Casimir inequalities for a spin-(½, 2) Heisenberg strip with two sites, two triangles and one square per cell

Each cell n ∈ ℤ has spins aₙ and bₙ of lengths ½ and 2 (ħ = 1), and

H = Σₙ [aₙ·bₙ + aₙ·bₙ₊₁ + aₙ·aₙ₊₂ + bₙ·bₙ₊₂ + bₙ·aₙ₊₂].

Bound the ground-state energy per cell, e, in exact rationals by adding angular momenta.

Bounds are rounded outwards (lower ones down, upper ones up), but a fraction's decimal after ≈ is rounded to the nearest. The gap and percentages come from the printed bounds.

Averaged over n, let x = ⟨aₙ·bₙ⟩, y = ⟨aₙ·bₙ₊₁⟩, z = ⟨aₙ·aₙ₊₂⟩, u = ⟨bₙ·bₙ₊₂⟩ and v = ⟨bₙ·aₙ₊₂⟩, so that e = x + y + z + u + v. A block here is two groups of spins, with one coupling inside each and one between them. The pairs in a group of total length A add up to [A(A + 1) − Σs(s + 1)]/2, and groups of lengths A ≥ B have a scalar product in [−B(A + 1), AB]. A block's lowest level is a linear inequality on the means, and a linear program combines these.

Single bonds give x ≥ −3/2, y ≥ −3/2, z ≥ −3/4, u ≥ −6 and v ≥ −3/2, so e ≥ −3/2 − 3/2 − 3/4 − 6 − 3/2 = −45/4 = −11.25.

Blocks of three spins:
- (b₁ + a₃ + b₃)² ≥ 3/4 (spin ½ or more) puts its three pairs' sum at or above (3/4 − 2×6 − 3/4)/2, so x + u + v ≥ −6 (the last optimum had −9).
- a₁·(b₂ + a₃) ≥ −½×(5/2 + 1), so y + z ≥ −7/4 (was −9/4).
Then e = (x + u + v) + (y + z) ≥ −6 − 7/4 = −31/4 = −7.75. An optimal point is x = −7/6, y = −4/3, z = −5/12, u = −5, v = 1/6.

Blocks of up to four spins:
- With b₁ + b₃ of length 0, 1, 2, 3 or 4, 4 a₃·(b₁ + b₃) + b₁·b₃ is at least −6, −9, −9, −8 or −6, so 4x + u + 4v ≥ −9.
- a₃·(a₁ + b₄ + a₅) ≥ −½×(3 + 1), so y + 2z ≥ −2 (was −13/6).
- b₃·(b₁ + a₂ + b₅) ≥ −2×(9/2 + 1), so y + 2u ≥ −11 (was −34/3).
Then e = (1/4)(4x + u + 4v) + (1/4)(y + z) + (3/8)(y + 2z) + (3/8)(y + 2u) ≥ −9/4 − 7/16 − 3/4 − 33/8 = −121/16 = −7.5625. An optimal point is x = −1/16, y = −3/2, z = −1/4, u = −19/4, v = −1. Such blocks of five or six gain nothing in x, y, z, u and v alone.

Bring in the uncoupled p = ⟨aₙ·bₙ₊₂⟩, q = ⟨bₙ·aₙ₊₄⟩ and r = ⟨bₙ·bₙ₊₄⟩, which must cancel in the end:
- With a₁ + b₁ + b₃ of length ½, 3/2, 5/2, 7/2 or 9/2, 5 a₃·(a₁ + b₁ + b₃) + a₁·b₁ + a₁·b₃ + b₁·b₃ is at least −39/4, −43/4, −43/4, −39/4 or −31/4, so 6x + 5z + u + 5v + p ≥ −43/4.
- With b₁ + a₃ + a₅ + b₅ of length 0, 1, 2, 3, 4 or 5, 2 b₃·(b₁ + a₃ + a₅ + b₅) + b₁·a₃ + b₁·a₅ + b₁·b₅ + a₃·a₅ + a₃·b₅ + a₅·b₅ is at least −27/4, −47/4, −63/4, −67/4, −67/4 or −63/4, so 3x + z + 4u + 3v + p + q + r ≥ −67/4.
- With b₁ + a₃ and a₅ + b₅ of lengths (3/2, 3/2), (3/2, 5/2), (5/2, 3/2) or (5/2, 5/2), −5 (b₁ + a₃)·(a₅ + b₅) + 3 b₁·a₃ + 5 a₅·b₅ is at least −45/4 − 9/2 − 15/2 = −93/4, −75/4 − 9/2 + 5 = −73/4, −75/4 + 3 − 15/2 = −93/4 or −125/4 + 3 + 5 = −93/4, so 5x − 5z + 3v − 5p − 5q − 5r ≥ −93/4.
- With b₁ + a₃ and a₅ + b₅ of lengths (3/2, 3/2), (3/2, 5/2), (5/2, 3/2) or (5/2, 5/2), −5 (b₁ + a₃)·(a₅ + b₅) + 5 b₁·a₃ + 3 a₅·b₅ is at least −45/4 − 15/2 − 9/2 = −93/4, −75/4 − 15/2 + 3 = −93/4, −75/4 + 5 − 9/2 = −73/4 or −125/4 + 5 + 3 = −93/4, so 3x − 5z + 5v − 5p − 5q − 5r ≥ −93/4.
- a₁·b₃ ≤ ½×2, so p ≤ 1.
Then e = (1/91)(6x + 5z + u + 5v + p) + (45/182)(3x + z + 4u + 3v + p + q + r) + (2/91)(5x − 5z + 3v − 5p − 5q − 5r) + (5/182)(3x − 5z + 5v − 5p − 5q − 5r) + (5/91)y + (86/91)(y + z) − (1/91)p ≥ −43/364 − 3015/728 − 93/182 − 465/728 − 15/182 − 43/26 − 1/91 = −2605/364 ≈ −7.1566. An optimal point is x = −103/182, y = −3/2, z = −1/4, u = −389/91, v = −103/182, p = 1, q = 1, r = 363/182.

All two-group blocks of up to six among nine consecutive spins (ordered a₁, b₁, a₂, …), with 16 unknowns, give e ≥ −6.8071 from 16 inequalities, a separate certificate that is not printed. The uncoupled p, q and r were picked with hindsight, by trying subsets of the means in this program's certificate.

From above, take products of blocks in which two groups at full length are coupled to their least total spin. The projection theorem gives the moments, and a bond between blocks has their product. Periods of 1, 2, 3 and 4 cells were searched.
- Single spins, repeated every four cells: point a₁, b₁, a₂, b₄ up and b₂, a₃, b₃, a₄ down. Then x = (2×1 − 2×1)/4 = 0, y = −1, z = −1/4, u = −4 and v = (−2×1 + 2×1)/4 = 0, so e ≤ −21/4 = −5.25.
- Pairs: nothing lower was found.
- Up to four spins, repeated every four cells: couple a₁ + b₃ + b₄ (spin 9/2) with a₃ to total spin 4, pointing up, so that, for example, ⟨a₁·a₃⟩ = −11/36, ⟨a₃·b₃⟩ = −11/9, ⟨aᶻ₁⟩ = 22/45, ⟨bᶻ₃⟩ = 88/45 and ⟨aᶻ₃⟩ = −2/5; couple b₂ + b₅ + a₆ (spin 9/2) with a₄ to total spin 4, pointing down, so that, for example, ⟨b₂·a₄⟩ = −11/9, ⟨a₄·a₆⟩ = −11/36, ⟨bᶻ₂⟩ = −88/45, ⟨aᶻ₆⟩ = −22/45 and ⟨aᶻ₄⟩ = 2/5. Then x = (−1936/2025 + 1936/2025 − 11/9 + 176/225)/4 = −11/100, y = (−2×1936/2025 − 2×11/9)/4 = −4411/4050, z = (−2×11/36 − 2×44/225)/4 = −451/1800, u = −7744/2025 and v = (176/225 − 11/9 + 1936/2025 − 1936/2025)/4 = −11/100, so e ≤ −9691/1800 ≈ −5.3839.

Numerically, locally translation-invariant density matrices on 7 spins certify e ≥ −7.446 (2 s for the best cluster tried), and a matrix-product state of bond dimension 32 certifies e ≤ −6.234 (2 s). The gap between the rational bounds −6.8071 (from all two-group blocks) and −9691/1800 is 1.42, about 23% of |e| ≈ 6.234.

The matrix-product state has x = −0.0749, y = −1.2160, z = −0.2843, u = −4.5231, v = −0.1361, p = 0.0899, q = 0.1278 and r = 3.3448 (uncertified). Its excess over −2605/364, which includes its own error, is the sum of each inequality's slack times its multiplier:

inequality | slack | multiplier | product
6x + 5z + u + 5v + p ≥ −43/4 | 3.7654 | 1/91 | 0.0414
3x + z + 4u + 3v + p + q + r ≥ −67/4 | 1.3028 | 45/182 | 0.3221
5x − 5z + 3v − 5p − 5q − 5r ≥ −93/4 | 6.0762 | 2/91 | 0.1335
3x − 5z + 5v − 5p − 5q − 5r ≥ −93/4 | 5.9538 | 5/182 | 0.1636
y ≥ −3/2 | 0.2840 | 5/91 | 0.0156
y + z ≥ −7/4 | 0.2497 | 86/91 | 0.2360
p ≤ 1 | 0.9101 | 1/91 | 0.0100

These products, from the rounded means, add up to 0.9222.

With coupling J on the v bonds, e = x + y + z + u + Jv. Keep to coupled pairs. Other blocks then matter too, and give x + y + z ≥ −11/4, x + y + 2z ≥ −3, x + y + 2u ≥ −12, y + v ≥ −5/2, y + z + v ≥ −11/4, y + 2z + v ≥ −3, y + 2u + v ≥ −12 and x + 5z + 5v ≥ −31/4.

J | optimal x, y, z, u, v | e ≥
0 to 1 | −1, −3/2, −1/4, −19/4, −1/16 | −15/2 − (1/16)J
1 to 2 | −1/16, −3/2, −1/4, −19/4, −1 | −105/16 − J
2 to 14/5 | 19/64, −73/64, −1/4, −19/4, −87/64 | −187/32 − (87/64)J
14/5 to 4 | 7/16, −1, −11/80, −19/4, −3/2 | −109/20 − (3/2)J